The ground-state spin of Mn₈ as a triple cubane

Sites 1, 2, 7, 8 are Mn²⁺ (s = 5/2); sites 3, 4, 5, 6 are Mn³⁺ (s = 2). H = Σ J Sᵢ·Sⱼ over 16 bonds (model values, cm⁻¹):
J = 12 on 3–4, 3–5, 3–6, 4–5, 4–6, 5–6
J = 4 on 1–3, 1–4, 2–3, 2–4, 5–7, 5–8, 6–7, 6–8
J = 2 on 1–2, 7–8
Without diagonalizing, which total spin from 0 to 18 has the least energy E(S)? M is the total Sᶻ.

Bounds are rounded outwards (lower ones down, upper ones up) unless marked “about”. Differences and the percentage come from the printed bounds.

Lieb–Mattis fails on the loop 1–2–3–1, with its 3 antiferromagnetic bonds. A best collinear state turns 3, 4, 7, 8 down and frustrates 1–2, 3–4, 5–6, 7–8, for an energy −473 + 2×121 = −231 and |M| = 0.

S(A) sums the spins on the sites A, and a ⊗ b → c gives the sizes of two spins and of their sum. In a coupled state Sᵢ acts as gᵢS(A) (projection theorem), with g = 1 at first. Joining A to B adds the energy K times the product S(A)·S(B), where K = Σ J gᵢgⱼ over the bonds between them:
  Align S(1,2,5,6) to 9: g = 2/9 for s = 2 and 5/18 for s = 5/2, inner bonds 2×6.25 + 12×4 = 60.5.
  Align S(3,4,7,8) to 9: g = 2/9 for s = 2 and 5/18 for s = 5/2, inner bonds 12×4 + 2×6.25 = 60.5.
  S(1,2,5,6) with S(3,4,7,8), 9 ⊗ 9 → 0: product (0 − 90 − 90)/2 = −90, K = 8×4×(2/9)×(5/18) + 4×12×(2/9)×(2/9) = 352/81, energy −3520/9.
So min E ≤ 2×60.5 − 3520/9 = −2431/9, with S = 0. A matrix-product state certifies E(0) ≤ −271.1. Any sector with a lower bound above that is out.

Split H − 12M into solvable pieces, whose minima add up to a lower bound. M′ is a piece's own M:
  S(1,2,3,4)² − 6M′ is least at spin 2: 6 − 6×2 = −6; likewise S(5,6,7,8)²
  5 S(3,4,5,6)² is least at spin 0: 5×0 = 0
  2 S(1,2)·S(3,4) − 6M′ is least at 5 ⊗ 4 → 2: 2×(−22) − 6×2 = −56; likewise S(5,6)·S(7,8)
  2 S(3,4)·S(5,6) is least at 4 ⊗ 4 → 0: 2×(−20) = −40
Bonds in several pieces get their full J: 2×2 = 4 on 1–3; 10 + 2 = 12 on 3–4, 3–5 (and bonds equivalent by symmetry). The pieces' fields total 2×6 = 12 on every site. Subtract the squares' s(s+1) terms, 179. The sum is −2×6 − 2×56 − 40 − 179 = −343, so at M = S, E(S) ≥ −343 + 12S. That reaches −271.1 at S ≈ 5.99, and excludes S ≥ 6.

A moment bound minimizes ⟨H⟩ requiring only ⟨O†O⟩ ≥ 0 for spin polynomials O of a given degree (at degree 3, scalars and vectors on connected sites), and that S² acts as S(S+1) in the moments used. Optimality adds two facts about a sector's lowest state: ⟨[H, Sᵢ·Sⱼ×Sₖ]⟩ = 0, and ⟨[O, [H, O]]⟩ ≥ 0 for O = Σ c Sᵢ·Sⱼ. Certified bounds on E(S) (costs are for S = 0), with a dash where one wasn't run:
S | multiplets | degree 1 (6 moments, <0.1 s) ≥ | degree 2 (53, <0.1 s) ≥ | + optimality (53, 0.2 s) ≥ | + degree 3 (216, 1 s) ≥ | trial ≤
0 | 1650 | −340.87 | −271.15 | −271.15 | −271.11 | −271.10
1 | 4735 | −339.21 | −269.76 | −269.76 | −269.69 | −269.68
2 | 7221 | −335.87 | −266.93 | – | – | –
3 | 8844 | −330.74 | −262.57 | – | – | –
4 | 9500 | −323.70 | −256.53 | – | – | –
5 | 9250 | −314.55 | −248.55 | – | – | –
6 | 8290 | −303.00 | −238.25 | – | – | –
The spins not listed are already excluded.

Degree 1 removes none; degree 2 removes S = 1 to 5. E(0) is enclosed to 0.01 cm⁻¹ (0.0037% of 271.1). So the ground state has S = 0, as the collinear state suggests. The lowest level of another spin lies between −269.69 + 271.1 = 1.41 and −269.68 + 271.11 = 1.43 cm⁻¹ higher. In H − hM, no higher spin crosses before h = 1.41 cm⁻¹, about 1.5 T at g = 2 (0.9337 cm⁻¹ per tesla).

Uncertified, symmetrized ⟨Sᵢ·Sⱼ⟩ at S = 0 in the last relaxation (trial state in brackets), for one bond of each symmetry class: 6.25 (6.25) on 1–2, −5.42 (−5.42) on 1–3, 4.00 (4.00) on 3–4, −4.56 (−4.56) on 3–5.